Certified bond orders and charges of phthalimide in the extended Hubbard model

The molecule is C₈H₅NO₂, with the SMILES O=C1NC(=O)c2ccccc21. Its 11 heavy atoms, numbered in that order, have one π orbital each, and the 12 bonds are 1–2–3–4–5, 6–7–8–9–10–11, 2–11, 4–6 and 6–11. The Hamiltonian is H = −t Σ hᵢⱼ + Σ εᵢnᵢ + U Σ nᵢ↑nᵢ↓ + V Σ (nᵢ − zᵢ)(nⱼ − zⱼ), where hᵢⱼ = Σσ (c†ᵢσ cⱼσ + h.c.) hops along a bond. Here t = 1, U = 4 and V = 1.5 on the bonds, so energies are in units of t. The site energy εᵢ is −1 on oxygens 1 and 5, −3.5 on nitrogen 3, and 0 elsewhere. The core charge zᵢ is 2 on atom 3, and 1 elsewhere.

Consider the lowest state of this finite lattice model with 12 π electrons and total spin S = Sᶻ = 0, or the equal mixture if there are several. We bound its expectation values of 12 local operators X, such as h₁₂, n₃, n₂↑n₂↓ and S₁·S₂. A bond's order is ⟨hᵢⱼ⟩/2.

Bounds are rounded outwards (lower ones down, upper ones up, after a tiny safety margin that can shift even round values). Ratios and percentages come from the printed numbers.

The Hückel levels are −4.087, −2.147, −1.775, −1.489, −1 (twice), 0.186, 0.757, 1.360, 1.465 and 2.228, so 12 free electrons close a shell below a gap of 1.186. A Lanczos vector of spin 0 over 213,444 determinants shows that the lowest singlet has ⟨H⟩ ≤ −13.6299, against −12.4605 for the best determinant found, a correlation energy of 1.1694. So that singlet's ⟨X⟩ lies between the least and greatest values over all moments that obey its ceiling on ⟨H⟩, make ⟨A†B⟩ a positive semidefinite matrix, and have ⟨A†Z⟩ = 0 for Z = Σnᵢ − 12 and the total Sᶻ and S⁺. They are also invariant under spin rotations and the symmetry (1↔5, 2↔4, 6↔11, 7↔10, 8↔9). A and B run over 1, cᵢσ, nᵢ, nᵢ↑nᵢ↓, cᵢ↑cᵢ↓ and the spins Sᵢ and the families below, together with adjoints, spin-rotated images and i ↔ j.

level | added | moments | ⟨H⟩ ≥ | room under the ceiling | room/correlation energy | seconds for all X
1 | nᵢ↓cᵢ↑ on the 11 atoms | 302 | −17.1297 | 3.4998 | 299% | 2.6
2 | c†ᵢσ cⱼσ′ and cᵢσ cⱼσ′ on the 12 bonds | 711 | −14.6124 | 0.9825 | 84% | 13
3 | Sᶻᵢcⱼ↑ + S⁻ᵢcⱼ↓ on the 12 bonds; nᵢcⱼ↑ on the 12 bonds | 1553 | −14.1320 | 0.5021 | 43% | 79
4 | stationarity conditions, ⟨[H, A†B]⟩ = 0, true of any eigenstate, for A and B of the form cᵢ↑ or nᵢ↓cᵢ↑ | 1619 | −14.1054 | 0.4755 | 41% | 94

Each end of each interval on ⟨X⟩ has its own verified certificate.

X | free electrons | level 1 | level 2 | level 3 | level 4 | symmetry-averaged trial state
h₁₂ | 1.488 | [−0.73, 2.01] | [0.39, 1.88] | [0.693, 1.814] | [0.797, 1.669] | 1.504
h₂₃ | 0.589 | [−0.88, 1.42] | [0.04, 1.31] | [0.225, 1.171] | [0.434, 1.029] | 0.708
h₂,₁₁ | 0.811 | [−0.88, 1.96] | [0.03, 1.56] | [0.161, 1.342] | [0.274, 1.210] | 0.651
h₆₇ | 1.252 | [−0.84, 2.01] | [0.24, 1.80] | [0.432, 1.653] | [0.526, 1.552] | 1.144
h₆,₁₁ | 1.118 | [−1.39, 2.01] | [−0.12, 1.83] | [0.215, 1.672] | [0.326, 1.556] | 1.099
h₁₂ − h₂,₁₁ | 0.677 | [−2.18, 2.53] | [−0.93, 1.67] | [−0.492, 1.516] | [−0.310, 1.320] | 0.853
n₂ | 0.635 | [0.19, 1.79] | [0.52, 1.47] | [0.643, 1.312] | [0.814, 1.165] | 0.938
n₃ | 1.874 | [0.46, 2.01] | [1.03, 2.00] | [1.254, 1.978] | [1.418, 1.885] | 1.766
n₂↑n₂↓ | 0.101 | [−0.01, 0.83] | [0.00, 0.53] | [0.032, 0.405] | [0.085, 0.325] | 0.152
n₃↑n₃↓ | 0.878 | [−0.01, 1.01] | [0.11, 1.00] | [0.300, 0.978] | [0.432, 0.891] | 0.774
S₁·S₂ | −0.207 | [−0.75, 0.75] | [−0.62, 0.09] | [−0.566, −0.062] | [−0.492, −0.103] | −0.398
S₂·S₃ | −0.033 | [−0.71, 0.71] | [−0.40, 0.10] | [−0.245, 0.042] | [−0.212, 0.035] | −0.047

No level proves that bond 1–2 has a higher order than 2–11, that the interaction raises ⟨n₂↑n₂↓⟩, that the interaction lowers ⟨S₁·S₂⟩ or that atom 2 has a positive π charge, as in the trial state. Subtracting level 4's intervals of h₁₂ and h₂,₁₁ would give [−0.413, 1.395], 1.11 times as wide as bounding the difference itself. Stationarity narrows the intervals by 14% for S₂·S₃ up to 48% for n₂.

A worse trial state raises the ceiling. At level 3 the interval for h₂,₁₁ then grows like this:

ceiling raised by | room | interval | width/√room
0 | 0.5021 | [0.161, 1.342] | 1.7
0.5 | 1.0021 | [−0.098, 1.547] | 1.6
2 | 2.5021 | [−0.618, 1.861] | 1.6
8 | 8.5021 | [−1.716, 2.001] | 1.3

From the first row to the third, the width goes as the room to the power 0.46, near the ½ expected if the least energy at fixed ⟨X⟩ is quadratic in ⟨X⟩.